Frustrating spins 3/2 on a 7-site fragment of the face-centred cubic lattice

All 7 sites have spin s = 3/2. H = Σ J Sᵢ·Sⱼ over 13 bonds:
J = 1 on 1–2, 1–3, 2–4, 2–6, 3–5, 3–6, 3–7
J = x on 1–4, 1–5, 1–6, 4–6, 5–6, 5–7
As x rises from 0, bound the first point x* at which the ground state's total spin changes.

Bounds are rounded outwards (lower ones down, upper ones up), and the intercepts and slopes of the states' lines are rounded up. Percentages come from the printed bounds.

Write H = A + xB. For x ≤ 0, Lieb–Mattis applies to the sublattices {1,4,5,6,7} and {2,3}, of spins 5×3/2 = 15/2 and 2×3/2 = 3, so S = 9/2. Let E be the lowest energy with S = 9/2, and F that of the other 10 sectors. Certified diagonalization (0.1 s) gives, at x = 0:
S | multiplets | energy ≥ | slope ⟨B⟩ ≤
1/2 | 210 | −13.906 | 4.598
3/2 | 364 | −15.270 | 6.304
5/2 | 426 | −16.496 | 8.452
7/2 | 400 | −17.576 | 10.793
9/2 | 315 | −18.558 | 13.187
11/2 | 210 | −14.969 | 13.109
13/2 | 119 | −10.543 | 13.060
15/2 | 56 | −5.296 | 13.029
The 3 sectors left out have energy ≥ 0.785.

Split B into solvable pieces, with S(…) summing spins:
  S₅·S(1,6,7) ≥ −(3/2)×(9/2 + 1) = −8.25
  0.5 S(1,4,6)² ≥ 0.5×(1/2)×(3/2) = 0.375
Subtract the squares' s(s+1) terms, 1.5×3.75 = 5.625. So B ≥ −8.25 + 0.375 − 5.625 = −13.5. By Weyl, F ≥ −17.576 − 13.5x while E's state at x = 0 gives E ≤ −18.557 + 13.187x, so x* ≥ 0.981/26.687 ≥ 0.0367.

E and F are concave, so they lie above their chords and below their states' lines ⟨A⟩ + x⟨B⟩. The spin holds while one of E's lines is under F's chords, and has changed once one of F's lines is under E's chords. A coarse scan first finds the spin changed at x = 0.5, so start there.
x = 0.5: E ≥ −12.105 with line −18.146 + 12.085x, and F ≥ −15.516 (S = 1/2) with line −11.864 − 7.3x.
  −18.557 + 13.187x minus F's chord is −0.981 at 0 and 3.5525 at 0.5, so x* ≥ 0.5×0.981/4.5335 ≥ 0.10.
  −11.864 − 7.3x minus E's chord is 6.694 at 0 and −3.409 at 0.5, so x* ≤ 0.5×6.694/10.103 ≤ 0.34.
x = 0.2: E ≥ −15.932 with line −18.542 + 13.055x, and F ≥ −15.632 (S = 7/2) with line −17.256 + 8.123x.
  [0, 0.2] is safe: at worst, at 0.2, −15.931 < −15.632.
  −18.542 + 13.055x minus F's chord is −0.299 at 0.2 and 3.5015 at 0.5, so x* ≥ 0.2 + 0.3×0.299/3.8005 ≥ 0.223.
  −17.256 + 8.123x minus E's chord is 0.3006 at 0.2 and −1.0895 at 0.5, so x* ≤ 0.2 + 0.3×0.3006/1.3901 ≤ 0.265.
x = 0.29: E ≥ −14.761 with line −18.514 + 12.945x, and F ≥ −14.96 (S = 7/2) with line −16.982 + 6.977x.
  −18.542 + 13.055x minus F's chord is −0.299 at 0.2 and 0.20395 at 0.29, so x* ≥ 0.2 + 0.09×0.299/0.50295 ≥ 0.2535.
  −16.982 + 6.977x minus E's chord is 0.3454 at 0.2 and −0.19767 at 0.29, so x* ≤ 0.2 + 0.09×0.3454/0.54307 ≤ 0.2573.
x = 0.255: E ≥ −15.2149 with line −18.5282 + 12.9939x, and F ≥ −15.2092 (S = 7/2) with line −17.0751 + 7.318x.
  [0.2, 0.255] is safe: at worst, at 0.255, −15.214 < −15.210.
  −18.5282 + 12.9939x minus F's chord is −0.0055555 at 0.255 and 0.200031 at 0.29, so x* ≥ 0.255 + 0.035×0.0055555/0.2055865 ≥ 0.2559.
  −17.0751 + 7.318x minus E's chord is 0.00589 at 0.255 and −0.19188 at 0.29, so x* ≤ 0.255 + 0.035×0.00589/0.19777 ≤ 0.2561.

So 0.2559 ≤ x* ≤ 0.2561. The width is 0.078% of the lower end, and Weyl's bound reached 14% of that end. To first order in x, S = 7/2 would cross at (−17.576 + 18.558)/(13.187 − 10.793) ≈ 0.410. Classical spins start to cant near 0.250. Further diagonalization finds a ground state with S = 7/2 at x = 0.257; S = 1/2 at x = 0.5 and 1; S = 3/2 at x = 1.5, 2, 3, 5 and 10.